Quantum Max Cut on a 3-regular graph with 8 vertices and 12 edges, with weights

On 8 qubits, hᵢⱼ = (1 − SWAPᵢⱼ)/2 projects on a singlet. Bound the top eigenvalue λ of Σ w hᵢⱼ over the 12 edges:
w = 3 on 1–3, 2–8, 4–6, 5–8
w = 1 on 1–2, 1–7, 2–3, 3–4, 4–5, 5–6, 6–7, 7–8

Bounds are rounded outwards (lower ones down, upper ones up). Percentages come from the printed bounds, and the share of λ that the matching achieves is rounded down.

Any state's score bounds λ from below. A maximum cut, {1,6,8} | {2,3,4,5,7}, misses 2–3, 3–4, 4–5, and scores 17/2 as a product state. Singlets on the matching 1–3, 4–6, 5–8 leave 1/4 on the other edges, and score 9 + 11/4 = 11.75.

From above, a star of d edges has Σh ≤ (d+1)/2, so the positive parts of 2⟨h⟩ − 1 form a fractional matching. Its dual, yᵢ + yⱼ ≥ w with y = 3 on {8}, 2 on {1,4} and 1 on {3,6} (0 elsewhere), gives λ ≤ (20 + 9)/2 = 14.5.

Squares of Hermitian operators are nonnegative, and expand by h² = h and {hᵢⱼ, hᵢₖ} = (hᵢⱼ + hᵢₖ − hⱼₖ)/2. Images are under (1 6)(2 5)(3 4).
  (4 − 3h₁₃ − 2h₁₇)² = 16 − 12h₁₃ − 9h₁₇ − 3h₃₇, weight 4, 2 images
  (4 − 3h₁₃ − 2h₃₄)² = 16 − 12h₁₃ − 9h₃₄ − 3h₁₄, weight 2, 2 images
  (3 − 2(h₂₈ + h₅₈))² = 9 − 6(h₂₈ + h₅₈) − 2h₂₅, weight 3
  (5 − 3(h₂₈ + h₅₈) − h₇₈)² = 25 − 15(h₂₈ + h₅₈) − 6h₇₈ − 4.5h₂₅ − 1.5(h₂₇ + h₅₇), weight 6
  (3 − 2(h₁₂ + h₁₃ + h₂₃))² = 9 − 6(h₁₂ + h₁₃ + h₂₃), weight 6, 2 images
The weighted sum is ≥ 0, with constant 2×4×16 + 2×2×16 + 3×9 + 6×25 + 2×6×9 = 477. Dropping non-edges, each coefficient of −h should reach 36w:
  1–2, 5–6: 6×6 = 36
  1–3, 4–6: 4×12 + 2×12 + 6×6 = 108
  1–7, 6–7: 4×9 = 36
  2–3, 4–5: 6×6 = 36
  2–8, 5–8: 3×6 + 6×15 = 108
  3–4: 2×2×9 = 36
  7–8: 6×6 = 36
So λ ≤ 477/36 = 13.25.

Diagonalization certifies 12.77820 ≤ λ ≤ 12.77821. Measured from the lower end, the stars are 13% off and these squares 3.7%. At level k of a hierarchy, a semidefinite program finds the best sum of squares of degree-k polynomials in Paulis or swaps:
  Pauli level 1 (16 moments): λ ≤ 16.5446, 29% off
  swap level 1 (127 moments): λ ≤ 12.8096, 0.25% off
  Pauli level 2 (127 moments): λ ≤ 12.7819, 0.029% off
  swap level 1 plus products of two edges (332 moments, 0.3 s): λ ≤ 12.77821, <0.001% off

Uncertified ⟨h⟩ at swap level 1 (in brackets, the top eigenstate), for one edge of each symmetry class: 0.29 (0.29) on 1–2, 0.96 (0.98) on 1–3, 0.38 (0.36) on 1–7, 0.23 (0.21) on 2–3, 0.74 (0.74) on 2–8, 0.35 (0.30) on 3–4, 0.43 (0.43) on 7–8. The relaxation puts 4.011 on the 10 pairs within {1,3,4,6,7}, where a total spin ≥ 1/2 allows (5 − 1)(5 + 3)/8 = 4. That constraint alone gives 12.8065, closing 10% of the gap.

Total spin 4 scores 0. For each lower total spin S, the top eigenvalue, and its bound from swap level 1 with ⟨hS²⟩ = S(S+1)⟨h⟩ imposed:
  S = 3, irrep [7,1], dimension 8 − 1 = 7: x/2 ≈ 5.279, where x⁴ − 24x³ + 194x² − 612x + 656 = 0; bound 5.280
  S = 2, irrep [6,2], dimension 28 − 8 = 20: 9.371; bound 9.699
  S = 1, irrep [5,3], dimension 56 − 28 = 28: 12.778; bound 12.797
  S = 0, irrep [4,4], dimension 70 − 56 = 14: 12.471; bound 12.482
Only S = 1 has a bound reaching λ.

By the printed squares alone, the matching achieves 11.75/13.25 ≥ 88.6% of λ.